Landau levels with both Rashba and Dresselhaus coupling

An electron in the continuum plane has H = ½π² + (σ_xπ_y − σ_yπ_x) + ½(σ_xπ_x − σ_yπ_y) + 0.25σ_z, with π = p + 0.25(−y, x) for a field B = 0.5, Pauli matrices σ and ħ = m = e = 1. With n the Landau index, the parity (−1)ⁿσ_z is conserved. Enclose E, the lowest Landau level of parity +1.

Bounds, including intermediate ones, are rounded outwards (lower ones down, upper ones up). Relative gaps come from the printed numbers.

The state (n, σ_z) has energy ½(n + ½) + 0.25σ_z. The Rashba term joins (n, ↑) to (n + 1, ↓), with the squared element 2·0.5·1²(n + 1) = (n + 1). The Dresselhaus term joins (n, ↓) to (n + 1, ↑), with 0.25(n + 1). The sector is a chain with energies aᵢ and bonds bᵢ from i to i + 1:
i | n, spin | aᵢ | bᵢ²
0 | 0, ↑ | 0.5 | 1
1 | 1, ↓ | 0.5 | 0.5
2 | 2, ↑ | 1.5 | 3
3 | 3, ↓ | 1.5 | 1
4 | 4, ↑ | 2.5 | 5
5 | 5, ↓ | 2.5 | 1.5
6 | 6, ↑ | 3.5 | 7
7 | 7, ↓ | 3.5 | 2
8 | 8, ↑ | 4.5 | 9
9 | 9, ↓ | 4.5 | 2.5
10 | 10, ↑ | 5.5 | 11
11 | 11, ↓ | 5.5 | 3
12 | 12, ↑ | 6.5 | 13
13 | 13, ↓ | 6.5 | 3.5

Completing the square on the lowering operator leaves 0.25 + 0.25 − 2 = −1.5 for ↑ and 0.25 − 0.25 − 0.5 = −0.5 for ↓, so H ≥ −1.5.

Cutting the chain gives upper bounds. For lower bounds, Cauchy–Schwarz trades each bond b of the tail for shifts −w and −b²/w of its two sites. If the tail then stays above ε, there are at most as many levels below ε as negative pivots dᵢ = aᵢ − ε − bᵢ²/dᵢ₊₁.

Keep 6 sites, with w alternating between 0.63 and 2 from b₅ on. Site 6 becomes 3.5 − 2 − 1.5/0.63 ≥ −0.881, and site 7 becomes 3.5 − 0.63 − 7/2 ≥ −0.630. Every two sites these rise by 0.21 and 0. At ε = −0.906:
  d₅ = 3.406 − 0.63 ≈ 2.776
  d₄ = 3.406 − 5/2.776 ≈ 1.60485
  d₃ = 2.406 − 1/1.60485 ≈ 1.78289
  d₂ = 2.406 − 3/1.78289 ≈ 0.72334
  d₁ = 1.406 − 0.5/0.72334 ≈ 0.71476
  d₀ = 1.406 − 1/0.71476 ≈ 0.0069
With no negative pivots, E ≥ −0.906. The plain cut at ε = −0.880 has
  d₅ = 3.38
  d₄ = 3.38 − 5/3.38 ≈ 1.90071
  d₃ = 2.38 − 1/1.90071 ≈ 1.853881
  d₂ = 2.38 − 3/1.853881 ≈ 0.761773
  d₁ = 1.38 − 0.5/0.761773 ≈ 0.72364
  d₀ = 1.38 − 1/0.72364 ≈ −0.0019
With one negative pivot, E ≤ −0.880.

Keep 12 sites, with w alternating between 0.56 and 2 from b₁₁ on. Site 12 becomes 6.5 − 2 − 3/0.56 ≥ −0.8571429, and site 13 becomes 6.5 − 0.56 − 13/2 ≥ −0.5600000. Every two sites these rise by 0.11 and 0. At ε = −0.9024023:
  d₁₁ = 6.4024023 − 0.56 ≈ 5.8424023
  d₁₀ = 6.4024023 − 11/5.8424023 ≈ 4.5196151
  d₉ = 5.4024023 − 2.5/4.5196151 ≈ 4.8492579
  d₈ = 5.4024023 − 9/4.8492579 ≈ 3.5464482
  d₇ = 4.4024023 − 2/3.5464482 ≈ 3.838457788
  d₆ = 4.4024023 − 7/3.838457788 ≈ 2.578753224
  d₅ = 3.4024023 − 1.5/2.578753224 ≈ 2.820725858
  d₄ = 3.4024023 − 5/2.820725858 ≈ 1.629808914
  d₃ = 2.4024023 − 1/1.629808914 ≈ 1.788833438
  d₂ = 2.4024023 − 3/1.788833438 ≈ 0.725331682
  d₁ = 1.4024023 − 0.5/0.725331682 ≈ 0.713062495
  d₀ = 1.4024023 − 1/0.713062495 ≈ 0.00000068
With no negative pivots, E ≥ −0.9024023. The plain cut at ε = −0.9023955 has
  d₁₁ = 6.4023955
  d₁₀ = 6.4023955 − 11/6.4023955 ≈ 4.6842886
  d₉ = 5.4023955 − 2.5/4.6842886 ≈ 4.86869653
  d₈ = 5.4023955 − 9/4.86869653 ≈ 3.55385145
  d₇ = 4.4023955 − 2/3.55385145 ≈ 3.839625776
  d₆ = 4.4023955 − 7/3.839625776 ≈ 2.579301165
  d₅ = 3.4023955 − 1.5/2.579301165 ≈ 2.8208426281
  d₄ = 3.4023955 − 5/2.8208426281 ≈ 1.6298754912
  d₃ = 2.4023955 − 1/1.6298754912 ≈ 1.7888517015
  d₂ = 2.4023955 − 3/1.7888517015 ≈ 0.725342004
  d₁ = 1.4023955 − 0.5/0.725342004 ≈ 0.713065505
  d₀ = 1.4023955 − 1/0.713065505 ≈ −0.00000020
With one negative pivot, E ≤ −0.9023955.

In exact arithmetic, with gaps relative to the cyclotron energy 0.5:
sites | first w | lower | upper | relative gap | seconds
1 | 2 | −1.6 | 0.6 | 4.4 | 0.03
2 | 0.91 | −1.06 | −0.49 | 1.1 | 0.04
3 | 2 | −1.06 | −0.62 | 0.88 | 0.04
4 | 0.71 | −0.93 | −0.78 | 0.30 | 0.04
5 | 2 | −0.927 | −0.833 | 0.19 | 0.04
6 | 0.63 | −0.906 | −0.880 | 0.052 | 0.04
8 | 0.59 | −0.9026 | −0.8999 | 0.0054 | 0.04
10 | 0.57 | −0.90241 | −0.90224 | 3.4e-4 | 0.04
12 | 0.56 | −0.9024023 | −0.9023955 | 1.4e-5 | 0.04
15 | 2 | −0.902402008 | −0.902401960 | 9.6e-8 | 0.04

The eigenstate's weights on sites 0 to 11 are about 0.12803, 0.25180, 0.23931, 0.22435, 0.08446, 0.05308, 0.01197, 0.00569, 9.0e-4, 3.5e-4, 4.2e-5 and 1.4e-5 (uncertified). They give ⟨σ_z⟩ ≈ −0.071.

The first three levels of each parity:
parity | level | lower | upper
+1 | 1 | −0.90241 | −0.90240
+1 | 2 | −0.46198 | −0.46197
+1 | 3 | −0.00159 | −0.00158
−1 | 1 | −0.89290 | −0.89289
−1 | 2 | −0.40701 | −0.40700
−1 | 3 | 0.03297 | 0.03298
The ground level has parity +1, and the first gap lies between 0.00950 and 0.00952, against 0.5 without spin–orbit coupling.